H₂⁺ at a bond length of 2 in a spheroidal cavity: a two-sided bound from Temple's inequality, and the terms that raise the lower bound

An electron moves around two fixed nuclei on the z axis: A, of charge 1, at z = −1, and B, of charge 1, at z = 1. Its distances are a from A and b from B. A hard wall confines it to a + b ≤ 6. E is the ground-state energy. In atomic units, without the constant Coulomb energy between A and B,
  H = −∇²/2 + V, with V = −1/a − 1/b.
The task is to bound E from both sides, without a basis set. Proved bounds are rounded outwards at each step, starting from unrounded values. The window and the final percentages come from the printed energies, and a number after “at most” is rounded up.

Use the prolate spheroidal coordinates λ = (a + b)/2 and μ = (a − b)/2, and let p = λ² − μ², so that 1 ≤ λ ≤ 3, −1 ≤ μ ≤ 1 and V = −2λ/p. The lowest state is unique and has no nodes, so it is a function of λ and μ that is even in μ. With Δ = ∇²,
  |∇λ|² = (λ² − 1)/p, |∇μ|² = (1 − μ²)/p, ∇λ·∇μ = 0, Δλ = 2λ/p, Δμ = −2μ/p.

Let E₁ be the next level among states of this form, or the start of their continuum if there is none. On these states (H − E)(H − E₁) ≥ 0, as no level lies between. For a trial state with mean ⟨H⟩ < E₁ and variance σ² = ⟨H²⟩ − ⟨H⟩², that gives
  ⟨H⟩ − σ²/(E₁ − ⟨H⟩) ≤ E ≤ ⟨H⟩ (Temple's inequality).
E₁ may be replaced by a proved lower bound that is still above ⟨H⟩, but not by a variational estimate, which is too high. So first bound E₁ from below.

Share the kinetic energy between K = −κ∇²/2 − 1/a − 1/b and L = −η²∇²/2, with κ + η² = 1.
Take K first, without the wall. In every state of this symmetry ⟨1/a⟩ = ⟨1/b⟩, so both nuclei may be put at A. Dropping the condition on parity can then only lower each level. The result is hydrogen-like, with levels −2/(κn²), and among all states with this angular momentum about the axis there is one with n = 1 below those with n = 2. So its two lowest levels are at least K₀ = −2/κ and K₁ = −1/(2κ).
Now take L. The spheroid lies inside a sphere of radius 3, which has lower levels. The kinetic energy's levels are η²j²/18, where for the two lowest of this symmetry j is the first zero of the Bessel function of order 1/2 (j² > 9.86) or 5/2 (j² > 33.21). So its two lowest levels are at least L₀ = 0.5477η² and L₁ = 1.845η².
By Weyl's inequality, E₁ is at least K₁ + L₀ and at least K₀ + L₁. Scan η from 0 to 0.95 in steps of 0.05. Some of the results, including the best, are:
  η | K₁ + L₀ | K₀ + L₁
  0 | −0.50 | −2.00
  0.3 | −0.51 | −2.04
  0.6 | −0.59 | −2.47
  0.9 | −2.19 | −9.04
  0.2 | −0.50 | −2.01
The best is η = 0.2, which proves E₁ ≥ −0.50.

So use E₁ ≥ −0.5. Now take ψ = wP exp(−S), where w = 3 − λ vanishes on the wall. For any function g,
  H(g exp(−S)) = (Wg + ∇S·∇g − Δg/2) exp(−S), with W = V + ΔS/2 − |∇S|²/2.
The variance is the mean square of Hψ/ψ − ⟨H⟩, the deviation of the local energy. Each round shows how much of it lies in a few regions, but chooses its term by scanning a fixed list of 13 terms for P and 3 for S, with S limited to three terms in all. A constant in a denominator is tried at two values, and the better is used. Terms are ranked by the lower bound that they give. The best term, one of the next four, the one with the lowest ⟨H⟩ and a few drawn at random are shortlisted and optimized more thoroughly, and the best of them is kept. A large variational calculation, which is no part of the proof, is done first to set the regions and the constants, to measure gains and to judge when to stop.
The tables below are only computed. Those of the shortlists use unrounded values, and leave out near-ties with the best. For each state that is kept, P is optimized again after S is rounded, and ⟨H⟩ and σ² are enclosed by quadrature with rigorous error bounds.

Start with S = 0.9λ and P = 1.
Then ⟨H⟩ ≈ −1.0082 and σ² ≤ 0.115. Temple's correction is at most 0.115/0.508 ≤ 0.227, which proves −1.236 ≤ E ≤ −1.008.

Round 1. Of four regions, which may overlap, those with the most variance are:
  region | probability | share of σ² | mean deviation there
  min(a, b) < 0.41 | 6% | 56% | −0.7
  λ < 1.07 | 10% | 39% | 0.10
  λ > 2.11 | 6% | 14% | −0.38
With all the parameters optimized again for each shortlisted term:
  term | its coefficient | ⟨H⟩ | σ² | lower bound
  λ²μ² in P | 0.29 | −1.01983 | 0.0632 | −1.141
  μ²/λ in P | 0.41 | −1.03481 | 0.0124 | −1.0579
  μ² in S | −0.36 | −1.03624 | 0.0111 | −1.0569
  1/(1 + λ + μ) + 1/(1 + λ − μ) in P | 16 | −1.03118 | 0.0185 | −1.0661
Keep μ² in S. Rounded, S = 0.78λ − 0.36μ² and P = 1.
Then ⟨H⟩ ≈ −1.03625 and σ² ≤ 0.0111. Temple's correction is at most 0.0111/0.536 ≤ 0.0208, which proves −1.0571 ≤ E ≤ −1.0362.

Round 2. Of four regions, which may overlap, those with the most variance are:
  region | probability | share of σ² | mean deviation there
  min(a, b) < 0.41 | 8% | 7% | −0.040
  λ < 1.07 | 8% | 7% | −0.082
  λ > 2.11 | 7% | 78% | −0.17
With all the parameters optimized again for each shortlisted term:
  term | its coefficient | ⟨H⟩ | σ² | lower bound
  μ² in P | 0.23 | −1.036227 | 0.0109 | −1.0565
  1/λ in P | 0.44 | −1.037155 | 0.00553 | −1.04744
  λ² in S | −0.10 | −1.037564 | 0.00127 | −1.03993
  λ³ in P | 0.026 | −1.037588 | 0.00146 | −1.04031
  μ⁴ in P | −0.020 | −1.036226 | 0.0109 | −1.0565
Keep λ² in S, although λ³ in P gives a lower ⟨H⟩. Rounded, S = 1.07λ − 0.34μ² − 0.1λ² and P = 1.
Then ⟨H⟩ ≈ −1.037598 and σ² ≤ 0.00127. Temple's correction is at most 0.00127/0.537 ≤ 0.00237, which proves −1.03997 ≤ E ≤ −1.03759.

Round 3. Of four regions, which may overlap, those with the most variance are:
  region | probability | share of σ² | mean deviation there
  min(a, b) < 0.41 | 8% | 22% | −0.024
  λ < 1.07 | 8% | 21% | 0.026
  λ > 2.11 | 8% | 33% | 0.031
With all the parameters optimized again for each shortlisted term:
  term | its coefficient | ⟨H⟩ | σ² | lower bound
  λ in P | 1.9 | −1.037722 | 3.70×10⁻⁴ | −1.03841
  1/λ in P | −0.16 | −1.037712 | 4.75×10⁻⁴ | −1.03860
  μ⁶ in P | −0.014 | −1.037643 | 9.19×10⁻⁴ | −1.03935
  1/(3 + λ) in P | −2.5 | −1.037721 | 3.78×10⁻⁴ | −1.03842
Keep λ in P. Rounded, S = 1.9λ − 0.34μ² − 0.203λ² and P = 1 + 1.95λ.
Then ⟨H⟩ ≈ −1.0377147 and σ² ≤ 3.76×10⁻⁴. Temple's correction is at most 3.76×10⁻⁴/0.537 ≤ 7.01×10⁻⁴, which proves −1.038416 ≤ E ≤ −1.037714.

Round 4. Of four regions, which may overlap, those with the most variance are:
  region | probability | share of σ² | mean deviation there
  min(a, b) < 0.41 | 8% | 34% | −0.017
  λ < 1.07 | 9% | 32% | −0.005
  μ² < 0.0069 | 8% | 13% | 0.021
With all the parameters optimized again for each shortlisted term:
  term | its coefficient | ⟨H⟩ | σ² | lower bound
  1/(3 + λ) in P | −3.2 | −1.0377223 | 3.36×10⁻⁴ | −1.038346
  μ⁶ in P | −0.032 | −1.0377735 | 1.19×10⁻⁴ | −1.037995
  μ⁴ in P | −0.058 | −1.0377740 | 9.09×10⁻⁵ | −1.037943
  μ² in P | no gain (meaning under about 1% of what is left to gain)
Keep μ⁴ in P. Rounded, S = 1.85λ − 0.374μ² − 0.195λ² and P = 1 + 1.6λ − 0.057μ⁴.
Then ⟨H⟩ ≈ −1.0377742 and σ² ≤ 9.14×10⁻⁵. Temple's correction is at most 9.14×10⁻⁵/0.537 ≤ 1.71×10⁻⁴, which proves −1.037946 ≤ E ≤ −1.037774.

Round 5. Of four regions, which may overlap, those with the most variance are:
  region | probability | share of σ² | mean deviation there
  min(a, b) < 0.41 | 8% | 16% | 0.007
  λ < 1.07 | 9% | 9% | 0.0029
  λ > 2.11 | 8% | 40% | 0.013
With all the parameters optimized again for each shortlisted term:
  term | its coefficient | ⟨H⟩ | σ² | lower bound
  μ² in P | 0.093 | −1.0377789 | 6.37×10⁻⁵ | −1.037897
  μ²/λ in P | 0.049 | −1.0377800 | 5.78×10⁻⁵ | −1.037888
  1/(1 + λ + μ) + 1/(1 + λ − μ) in P | 0.16 | −1.0377815 | 4.81×10⁻⁵ | −1.037871
  1/λ in P | −2.9 | −1.0377773 | 5.26×10⁻⁵ | −1.037875
Keep 1/(1 + λ + μ) + 1/(1 + λ − μ) in P. Rounded, S = 1.92λ − 0.37μ² − 0.205λ² and P = 1 + 2.74λ − 0.115μ⁴ + 0.16(1/(1 + λ + μ) + 1/(1 + λ − μ)).
Then ⟨H⟩ ≈ −1.03778135 and σ² ≤ 4.93×10⁻⁵. Temple's correction is at most 4.93×10⁻⁵/0.537 ≤ 9.19×10⁻⁵, which proves −1.0378733 ≤ E ≤ −1.0377813.

Round 6. Of four regions, which may overlap, those with the most variance are:
  region | probability | share of σ² | mean deviation there
  min(a, b) < 0.41 | 8% | 7% | 0.0046
  λ < 1.07 | 9% | 11% | −0.0050
  λ > 2.11 | 8% | 49% | 0.012
With all the parameters optimized again for each shortlisted term:
  term | its coefficient | ⟨H⟩ | σ² | lower bound
  1/(1 + λ) in P | −1.5 | −1.03778399 | 2.01×10⁻⁵ | −1.0378213
  λ³ in P | 0.010 | −1.03778617 | 4.96×10⁻⁶ | −1.0377954
  1/λ in P | −1.7 | −1.03778403 | 2.22×10⁻⁵ | −1.0378254
  μ²/λ in P | −0.13 | −1.03778131 | 4.43×10⁻⁵ | −1.0378638
  1/λ² in P | 0.37 | −1.03778396 | 2.40×10⁻⁵ | −1.0378285
Keep λ³ in P. Rounded, S = 0.666λ − 0.379μ² − 0.033λ² and P = 1 − 0.2257λ − 0.017μ⁴ − 0.011(1/(1 + λ + μ) + 1/(1 + λ − μ)) + 0.01025λ³.
Then ⟨H⟩ ≈ −1.037786142 and σ² ≤ 5.03×10⁻⁶. Temple's correction is at most 5.03×10⁻⁶/0.537 ≤ 9.37×10⁻⁶, which proves −1.03779552 ≤ E ≤ −1.03778614.

Round 7. Of four regions, which may overlap, those with the most variance are:
  region | probability | share of σ² | mean deviation there
  min(a, b) < 0.41 | 8% | 20% | 0.0009
  λ < 1.07 | 9% | 28% | 0.0013
  λ > 2.11 | 8% | 16% | within ±0.00005
With all the parameters optimized again for each shortlisted term:
  term | its coefficient | ⟨H⟩ | σ² | lower bound
  μ² in P | 0.015 | −1.03778639 | 3.89×10⁻⁶ | −1.0377936
  λ²μ² in P | 0.00035 | −1.03778638 | 4.54×10⁻⁶ | −1.0377948
  μ⁶ in P | 0.0032 | −1.03778635 | 2.32×10⁻⁶ | −1.0377907
  1/(3 + λ) in P | −2.0 | −1.03778625 | 3.30×10⁻⁶ | −1.0377924
  λ² in P | −0.20 | −1.03778647 | 2.49×10⁻⁶ | −1.0377911
  1/λ in P | −0.016 | −1.03778605 | 4.59×10⁻⁶ | −1.0377946
Keep μ⁶ in P, although λ² in P gives a lower ⟨H⟩. Rounded, S = 0.67λ − 0.383μ² − 0.034λ² and P = 1 − 0.225λ − 0.0218μ⁴ − 0.014(1/(1 + λ + μ) + 1/(1 + λ − μ)) + 0.01016λ³ + 0.0031μ⁶.
Then ⟨H⟩ ≈ −1.037786317 and σ² ≤ 2.37×10⁻⁶. Temple's correction is at most 2.37×10⁻⁶/0.537 ≤ 4.42×10⁻⁶, which proves −1.03779074 ≤ E ≤ −1.03778631.
In one more round, the computed lower bound comes within the search's tolerance of the large calculation's E, and the search stops without proving it.

The window is 4.4×10⁻⁶ wide. The large variational calculation gives E ≈ −1.03778670 and E₁ ≤ 0.62 (computed). So 91% of the window lies below E, and a better bound on E₁ could cut Temple's correction by at most 68%.